The head of the 2 ← 0 band of ¹⁵N³²S⁻

For the ³Σ⁻ state of ¹⁵N³²S⁻, with electron spin ignored, let ρ = r/(1.59 Å) > 0 be the scaled bond length and z = 1 − 1/ρ. At rotational quantum number J, in cm⁻¹,

H_J = 0.6531(−d²/dρ² + J(J + 1)/ρ²) + V, V = 316700z² − 337000z³ − 57000z⁴ − 346000z⁵ + 4200000z⁶.

The constant B = 0.6531 belongs to the reduced mass 10.21 u. V was fitted to B3LYP/def2-TZVPPD energies from 1.38 to 1.96 Å (rms error 3 cm⁻¹ about its unrounded minimum) and made to keep a single well outside that range; the rounded numbers define H_J.

Its eigenvalues are E(v, J), v = 0, 1, …. The R branch has lines R(J) = E(2, J + 1) − E(0, J). Find a J at which they stop rising and turn back, and prove it. All claims are about this model, not about experiment.

Bounds, including derived ones, are rounded outwards (lower ones down, upper ones up). Widths come from the rounded bounds, not all of which are printed.

An uncertified grid solution has rotational constants B₀ = 0.65019 and B₂ = 0.63856. With m = J + 1 the lines are then near 1785.99 + 1.28875m − 0.01163m², highest at J ≈ 54.4. The centrifugal term −4Dm³, with D = 0.6531²/316700 = 1.35×10⁻⁶, moves this to 52.4, and the grid's own lines peak at J = 52. A proof needs opposite signs for

R(52) − R(51) = E(2, 53) − E(2, 52) − E(0, 52) + E(0, 51),
R(53) − R(52) = E(2, 54) − E(2, 53) − E(0, 53) + E(0, 52).

Upper bounds alone decide neither. Sharp lower bounds up to v = 2 need a rough one on v = 3. Sturm's theorem gives V ≥ 235000z² on z < 1. This Kratzer potential has the exact levels 235000·(1 − g/n²), with g = 235000/0.6531 = 359822.386 and n = v + ½ + √(g + (J + ½)²). Hence E(3, 51) ≥ 4408.3 (n = 605.558665), E(3, 52) ≥ 4474 (n = 605.645029), E(3, 53) ≥ 4541 (n = 605.733041) and E(3, 54) ≥ 4609.2 (n = 605.822701).

At J = 53, the 3 functions ρ^(686.4 + k) exp(−677ρ), k = 0, 1, 2, have Ritz values θ = 2303.45, 3185.60, 4057.05, rounded up. The residuals (H − θᵢ)φᵢ of the Ritz vectors have the Gram matrix

G ≈ [256.7, −98.93, 70.24; −98.93, 1056, −389.7; 70.24, −389.7, 2534].

The distances to 4541 are d = 2238, 1355, 484.0. Lehmann's lower bounds are the eigenvalues of the matrix form of Temple's formula,

θᵢδᵢⱼ − Gᵢⱼ/√(dᵢdⱼ) ≈ [2303.33, 0.06, −0.07; 0.06, 3184.82, 0.48; −0.07, 0.48, 4051.81],

namely E(0, 53) ≥ 2303.33, E(1, 53) ≥ 3184.82 and E(2, 53) ≥ 4051.80.

The table's first two rows take their upper bounds from ρ^686.4 to ρ^688.4, times exp(−677ρ), and each later row adds one power at either end. Widths of enclosures are relative to 2B = 1.3062, the spacing of lines near the band's origin. Bounds that are not printed are kept to 7 decimals. Lehmann's times leave out optimizing the Kratzer potential and the exponents.

lower bounds | width of E(0, 53) | width of E(2, 53) | R(52) − R(51) | R(53) − R(52) | time
Kratzer | 4760% | 21300% | [−341, 342] | [−341, 342] | 200 ms
Lehmann, 3 functions | 9.2% | 402% | [−6, 6] | [−6, 6] | 20 ms
Lehmann, 5 functions | 0.011% | 387% | [−6, 6] | [−6, 6] | 20 ms
Lehmann, 7 functions | 0.00040% | 0.66% | [0.016, 0.034] | [−0.009, 0.009] | 30 ms
Lehmann, 9 functions | 1.5×10⁻⁵% | 0.0097% | [0.02470, 0.02493] | [−0.00022, 0.00007] | 30 ms
Lehmann, 11 functions | 7.7×10⁻⁶% | 0.00060% | [0.024819, 0.024836] | [−0.000069, −0.000052] | 40 ms
Lehmann, 13 functions | 7.7×10⁻⁶% | 7.7×10⁻⁶% | [0.0248272, 0.0248276] | [−0.0000609, −0.0000605] | 50 ms

Both signs are first decided with 11 functions. The last row gives

J | E(0, J) | E(2, J + 1) | R(J)
51 | [2168.3735866, 2168.3735867] | [3989.2046964, 3989.2046965] | [1820.8311097, 1820.8311099]
52 | [2235.2355385, 2235.2355386] | [4056.0914757, 4056.0914758] | [1820.8559371, 1820.8559373]
53 | [2303.3532791, 2303.3532792] | [4124.2091556, 4124.2091557] | [1820.8558764, 1820.8558766]

So the R branch of ¹⁵N³²S⁻ turns back at J = 52, about 34.9 cm⁻¹ above the band's origin. The rigid estimate 54.4 is 2 lines too late, and the corrected one, 52.4, names the right line.

Gaps and ratios use the printed bounds unless stated. Intermediate decimals and uncertified values are each rounded from full precision.